The Neumann gap of a polyomino of 19 squares

A B · C D
E F G H ·
I J K L ·
M N O · ·
P Q R S ·

With ∂ψ/∂n = 0 on the boundary of these 19 unit squares, the continuum −∇² has λ₁ = 0. Bound λ₂. How good are the upper bounds from its area and moments?

Bounds are rounded outwards (lower ones down, upper ones up). Widths and ratios come from the printed bounds.

Let m be the mean of ψ on a square. Over adjacent pairs, Σ(m − m′)² ≤ ∫|∇ψ|², and the variance within the squares is at most ∫|∇ψ|²/π². Adding the variances between and within them gives 1/λ₂ ≤ 1/a + 1/π², where a is the gap of the squares' graph Laplacian.

Dropping AE, EI, GK, HL, MN, NO, PQ and QR leaves a tree. Join every pair of squares by its path. By Cauchy–Schwarz, 19/a is at most the largest total length of the paths through one link.

link | smaller side | sizes | each side's summed distances to it | total length
FJ | ABCDEFGH | 8, 11 | 14, 21 | 8×11 + 11×14 + 8×21 = 410
JK | KLORS | 5, 14 | 7, 31 | 5×14 + 14×7 + 5×31 = 323
FG | CDGH | 4, 15 | 6, 36 | 4×15 + 15×6 + 4×36 = 294
GH | CDH | 3, 16 | 3, 51 | 3×16 + 16×3 + 3×51 = 249
KO | ORS | 3, 16 | 3, 46 | 3×16 + 16×3 + 3×46 = 234
IJ | IMP | 3, 16 | 3, 37 | 3×16 + 16×3 + 3×37 = 207
CH | CD | 2, 17 | 1, 67 | 2×17 + 17×1 + 2×67 = 185
OR | RS | 2, 17 | 1, 62 | 2×17 + 17×1 + 2×62 = 175
IM | MP | 2, 17 | 1, 53 | 2×17 + 17×1 + 2×53 = 157
BF | AB | 2, 17 | 1, 43 | 2×17 + 17×1 + 2×43 = 137
JN | NQ | 2, 17 | 1, 40 | 2×17 + 17×1 + 2×40 = 131
CD | D | 1, 18 | 0, 84 | 18 + 84 = 102
RS | S | 1, 18 | 0, 79 | 18 + 79 = 97
MP | P | 1, 18 | 0, 70 | 18 + 70 = 88
AB | A | 1, 18 | 0, 60 | 18 + 60 = 78
NQ | Q | 1, 18 | 0, 57 | 18 + 57 = 75
KL | L | 1, 18 | 0, 51 | 18 + 51 = 69
EF | E | 1, 18 | 0, 45 | 18 + 45 = 63

So a ≥ 19/410 and λ₂ ≥ 0.0461. The full Laplacian has the diagonal (2, 2, 2, 1, 3, 4, 3, 3, 3, 4, 4, 2, 3, 4, 3, 2, 3, 3, 1). With 0.204 taken off it, the pivots are 1.80, 1.24, 1.80, 0.239, 1.99, 1.93, 2.28, 0.504, 1.90, 1.82, 1.38, −5.35, 2.21, 2.83, 2.45, 1.24, 1.23, 1.27, 0.0091. Only L's is negative, so a > 0.204 and λ₂ ≥ 0.199. From above, try a bilinear ψ with these corner values:

  0   1   1  20  21  22
 −1   0   3  13  18  23
 −3  −2   2   7   9   ·
 −6  −5  −3   1   7   ·
 −9  −9  −8  −9 −12   ·
−10 −10 −10 −11 −12   ·

Summed from A to S, ∫|∇ψ|² = (12 + 24 + 220 + 76 + 30 + 88 + 436 + 420 + 60 + 154 + 304 + 208 + 76 + 136 + 376 + 6 + 16 + 30 + 34)/6 = 451, ∫ψ² = (6 + 66 + 11770 + 15910 + 96 + 64 + 1618 + 5178 + 606 + 220 + 262 + 1396 + 1930 + 1474 + 994 + 3252 + 3088 + 3264 + 4372)/36 = 3087/2 and ∫ψ = 7/4. Without its mean, ψ gives λ₂ ≤ 0.293. On triangles of diameter h, Crouzeix–Raviart elements with Liu's correction, and conforming linear ones, give these lower and upper bounds:

h | edges | lower | upper | width/upper | time
1 | 126 | 0.231 | 0.294 | 21% | 10 ms
1/2 | 480 | 0.247 | 0.272 | 9.2% | 20 ms
1/4 | 1872 | 0.2542 | 0.2638 | 3.6% | 40 ms
1/8 | 7392 | 0.2569 | 0.2607 | 1.5% | 0.3 s (also bounding λ₃ to λ₆)

From the picture's lower left corner, the centroid is (77/38, 97/38), the variances of x and y are 6913/4332 and 9241/4332, and their covariance is 104/361. So x + 2y, less its mean, gives λ₂ ≤ 0.444, which is 1.7 times the table's 0.2607. The disc of equal area (Szegő–Weinberger) gives 1.8412²π/19 ≤ 0.561, or 2.2 times.